Contact forces on a line: energy bounds for AAABC with masses 2 : 1 : 4

Particles on a continuous line, at zero total momentum, have H = Σpᵢ²/2mᵢ − Σgᵢⱼ δ(xᵢ − xⱼ), with ħ = 1, masses m_A = 2, m_B = 1 and m_C = 4, and couplings g_AA = 3, g_AB = 2, g_AC = 2 and g_BC = 2. Like particles are bosons. Bound the bottom E of the spectrum of AAABC, and test its stability.

Bounds given as decimals are rounded outwards (lower ones down, upper ones up), and decimal values of ε down. Percentages come from the printed numbers.

Pairs. If the kinetic energy is shared out as Σaᵢⱼpᵢⱼ², with pᵢⱼ conjugate to xᵢ − xⱼ, each attractive pair contributes at least −g²/4a. With μ the reduced mass, the naive a = 1/(8μ) drops the pairs' overall motion, and Hall and Post's a = (mᵢ + mⱼ)/(2μΣm) does not. Their optimized version also mixes spectators' momenta into each pᵢⱼ (particles are numbered alphabetically). Percentages are gaps to the best upper bound, relative to its size.
The attractive pairs AA, AB, AC and BC get a = (1/8, 3/16, 3/32, 5/32) and E ≥ 3 × (−18) + 3 × (−16/3) + 3 × (−32/3) − 32/5 = −542/5 (107%), or a = (2/11, 9/44, 9/44, 25/88) and E ≥ 3 × (−99/8) + 3 × (−44/9) + 3 × (−44/9) − 88/25 ≥ −69.98 (33%). With p₁₂ = (p₁ − p₂)/2, p₁₄ = (p₁ − p₄)/2 + (8/37)(p₂ + p₃) + (15/74)p₅, p₁₅ = (p₁ − p₅)/2 − (1/19)(p₂ + p₃) − (3/38)p₄ and p₄₅ = (p₄ − p₅)/2 − (9/34)(p₁ + p₂ + p₃), the shares can be a = (0.24520, 0.22237, 0.15778, 0.21165), rounded down, and E ≥ −64.76 (23%).

Orderings. Cut space into the orderings of the particles, and split each contact's g into shares y and y′ for the two orderings that meet there. In one ordering, give the particles numbers u that step up by y from left to right. Completing the squares |∂ᵢΨ + 2mᵢuᵢΨ|², with Σmu shifted to 0, absorbs those shares and leaves the energy ε = −2[Σmu² − (Σmu)²/Σm], so E ≥ min ε. One choice is y = g/2. Another is Barta's, 2mᵢuᵢ = −∂ᵢ ln ψ for ψ = exp(−Σκᵢⱼ|xᵢ − xⱼ|) with κ = μg, and then ε is ψ's local energy. Mirror images are counted together.
Here κ = 3 (AA), 4/3 (AB), 8/3 (AC) and 8/5 (BC).
ordering | ε for y = g/2 | 2mu from ψ | its ε
AAABC | −79 | −10, −4, 2, 12/5, 48/5 | −222/5
AAACB | −653/11 | −10, −4, 2, 32/5, 28/5 | −254/5
AABAC | −697/11 | −10, −4, −4/15, 14/3, 48/5 | −46
AABCA | −581/11 | −10, −4, −4/15, 64/15, 10 | −2534/45
AACAB | −433/11 | −10, −4, 16/15, 22/3, 28/5 | −874/15
AACBA | −509/11 | −10, −4, 16/15, 44/15, 10 | −526/9
ABAAC | −719/11 | −10, −44/15, −4/3, 14/3, 48/5 | −2102/45
ABACA | −444/11 | −10, −44/15, −4/3, 64/15, 10 | −2566/45
ACAAB | −488/11 | −10, −64/15, 4/3, 22/3, 28/5 | −2558/45
BAAAC | −773/11 | −28/5, −22/3, −4/3, 14/3, 48/5 | −698/15
Halving is limited by AAABC, where u = (0, 3/2, 3, 4, 5) and E ≥ −2[277/2 − 33²/11] = −79 (51%). Barta's choice is limited by AACBA, and gives E ≥ −526/9 (11%).

Best shares. Maximizing min ε, with y + y′ ≥ g at each contact, is a convex problem, whose solution is rounded here. The last column compares its multipliers with the orderings' probabilities in the best one-term trial state, each rounded so that they add up to 1.
ordering | y | ε | probability
AAABC | 1.5, 1.5, 0.787, 0.283 | −52.59 | 0.067 / 0.074
AAACB | 1.5, 1.5, 0.497, 1.717 | −52.60 | 0.144 / 0.149
AABAC | 1.5, 0.922, 1.213, 0.395 | −52.58 | 0.060 / 0.064
AABCA | 1.5, 0.89, 0.754, 1.605 | −52.58 | 0.075 / 0.072
AACAB | 1.5, 1.082, 1.503, 1.024 | −52.58 | 0.153 / 0.149
AACBA | 1.5, 1.039, 1.246, 0.976 | −52.57 | 0.087 / 0.083
ABAAC | 1.054, 1.078, 1.5, 0.366 | −52.60 | 0.067 / 0.069
ABACA | 1.025, 1.11, 0.961, 1.634 | −52.60 | 0.082 / 0.078
ACAAB | 1.663, 0.918, 1.5, 0.975 | −52.59 | 0.146 / 0.139
BAAAC | 0.946, 1.5, 1.5, 0.337 | −52.60 | 0.119 / 0.123
So E ≥ −52.60, and with six decimals in y, E ≥ −52.59 (0.29%, 0.09 s).

Upper bounds. The state exp(−Σ c × gap between neighbours) is continuous if each rate c depends only on the two groups that the gap separates, and an ordering then has weight Π1/c, as does its mirror image.
Barta's ψ has c = 10 (A|AABC), 28/5 (B|AAAC), 48/5 (C|AAAB), 14 (AA|ABC), 194/15 (AB|AAC), 214/15 (AC|AAB) and 12 (BC|AAA), and the weighted mean of its ε gives E ≤ −52.23. Rates (9.8, 5.5, 11, 14, 13, 15, 13) give −52.33, and a sum of six such terms gives −52.44 (7.9 s).

Result. The same method bounds the fragments, whose energies are the break-up thresholds. For the whole cluster, −52.59 ≤ E ≤ −52.44. The thresholds obey E(AAAC) ≥ −35.88, E(AAAB) ≥ −27.66, E(AABC) ≥ −22.91 and E(AAA) + E(BC) ≥ −19.60, and the rest are no lower than the last, so AAABC is stable by at least 16.